Young-diagram inequalities for the SU(3) double sawtooth chain

For each n ∈ ℤ, the sites aₙ, bₙ and cₙ have three states (colours), P swaps two sites, and

H = Σₙ [2 [P(aₙ, bₙ) + P(aₙ, cₙ) + P(bₙ, aₙ₊₁) + P(cₙ, aₙ₊₁)] + 3 P(aₙ, aₙ₊₁)].

Bound the ground-state energy per cell, e, in exact rationals.

Bounds and percentage ranges are rounded outwards (lower ends down, upper ends up), but values after ≈ are rounded to the nearest. The gap and percentages come from the printed bounds.

Averaged over n, let x = ⟨P(aₙ, bₙ) + P(aₙ, cₙ) + P(bₙ, aₙ₊₁) + P(cₙ, aₙ₊₁)⟩/4 and y = ⟨P(aₙ, aₙ₊₁)⟩, so that e = 8x + 3y. A block here is two groups of sites, with one coupling inside each and one between them. The sum P(A) of all swaps in a group equals Σ(column − row) over the boxes of its Young diagram, which has at most three rows and is written by row lengths. The swaps across are P(A; B) = P(A ∪ B) − P(A) − P(B), and α⊗β → γ gives the diagrams of A, B and A ∪ B. A block's lowest level, averaged over its images under the lattice's symmetries, is a linear inequality on the means, and a linear program combines these.

Single bonds give x ≥ −1 and y ≥ −1, so e ≥ −8 − 3 = −11. Such blocks of three gain nothing in x and y alone.

Blocks of four sites:
- P(a₁, a₂; b₁, c₁) is least for [11]⊗[2] → [211], at −2 + 1 − 1 = −2, tied with [2]⊗[11] → [211] and [2]⊗[2] → [22], so x ≥ −1/2 (the last optimum had −1).
- P(a₁, b₁, a₃; a₂) is least for [21]⊗[1] → [211], at −2 − 0 = −2, so x + 2y ≥ −2 (was −3).
Then e = (13/2)x + (3/2)(x + 2y) ≥ −13/4 − 3 = −25/4 = −6.25. An optimal point is x = −1/2, y = −3/4.

Blocks of five sites:
- P(a₁, b₁, c₁, a₃; a₂) is least for [22]⊗[1] → [221], at −2 − 0 = −2, tied with [31]⊗[1] → [311], so x + y ≥ −1 (was −5/4).
Then e = 5x + 3(x + y) ≥ −5/2 − 3 = −11/2 = −5.5. An optimal point is x = −1/2, y = −1/2.

Blocks of six sites:
- P(a₁, b₁, c₁, b₂, c₂; a₂) is least for [32]⊗[1] → [321], at 0 − 2 = −2, tied with [41]⊗[1] → [411], so 4x + y ≥ −2 (was −5/2).
- P(a₁, b₁, c₁, b₂, a₃; a₂) is least for [32]⊗[1] → [321], at 0 − 2 = −2, tied with [41]⊗[1] → [411], so 3x + 2y ≥ −2 (was −5/2).
Then e = (7/5)(4x + y) + (4/5)(3x + 2y) ≥ −14/5 − 8/5 = −22/5 = −4.4. An optimal point is x = −2/5, y = −2/5.

All two-group blocks of up to six among seven consecutive sites (ordered a₁, b₁, c₁, a₂, …), with 9 unknowns, stay at −22/5.

From above, take products of antisymmetrized blocks. A swap is −1 inside one, and between blocks its mean is the chance of equal colours. Periods of 1, 2, 3 and 4 cells were searched.
- Single sites, repeated every two cells: give colour 1 to a₁, colour 2 to b₁, c₁, b₂, c₂ and colour 3 to a₂. Then x = 0 and y = 0, so e ≤ 0.
- Pairs, repeated every two cells: antisymmetrize a₁a₂ in colours {1, 2}; give colour 3 to b₁, c₁, b₂, c₂. Then x = 0 and y = (−1 + 1/2)/2 = −1/4, so e ≤ −3/4 = −0.75.
- Up to three sites, repeated every cell: antisymmetrize a₁b₁c₁ in a singlet. Then x = (−2×1 + 2×1/3)/4 = −1/3 and y = 1/3, so e ≤ −5/3 ≈ −1.6667.

Numerically, weighted clusters of 9 sites certify e ≥ −3.745 (8 s for the best cluster tried), and a matrix-product state of bond dimension 32 certifies e ≤ −3.438 (4 s). The gap between the rational bounds −22/5 and −5/3 is 2.73, about 38% of the best upper bound's depth below the infinite-temperature energy of 11/3. By the numerical bounds, the rational lower bound's own error is 23 to 36% of that gap.

The matrix-product state has x = −0.363 and y = −0.178 (uncertified). Its excess over −22/5, which includes its own error, is the sum of each inequality's slack times its multiplier:

inequality | slack | multiplier | product
4x + y ≥ −2 | 0.370 | 7/5 | 0.518
3x + 2y ≥ −2 | 0.555 | 4/5 | 0.444

These products, from the rounded means, add up to 0.962.

With coupling J on the y bonds, e = 8x + Jy. The inequalities above give:

J | optimal x, y | e ≥
0 to 2 | −1/2, 0 | −4
2 to 16/3 | −2/5, −2/5 | −16/5 − (2/5)J
16/3 to 8 | 0, −1 | −J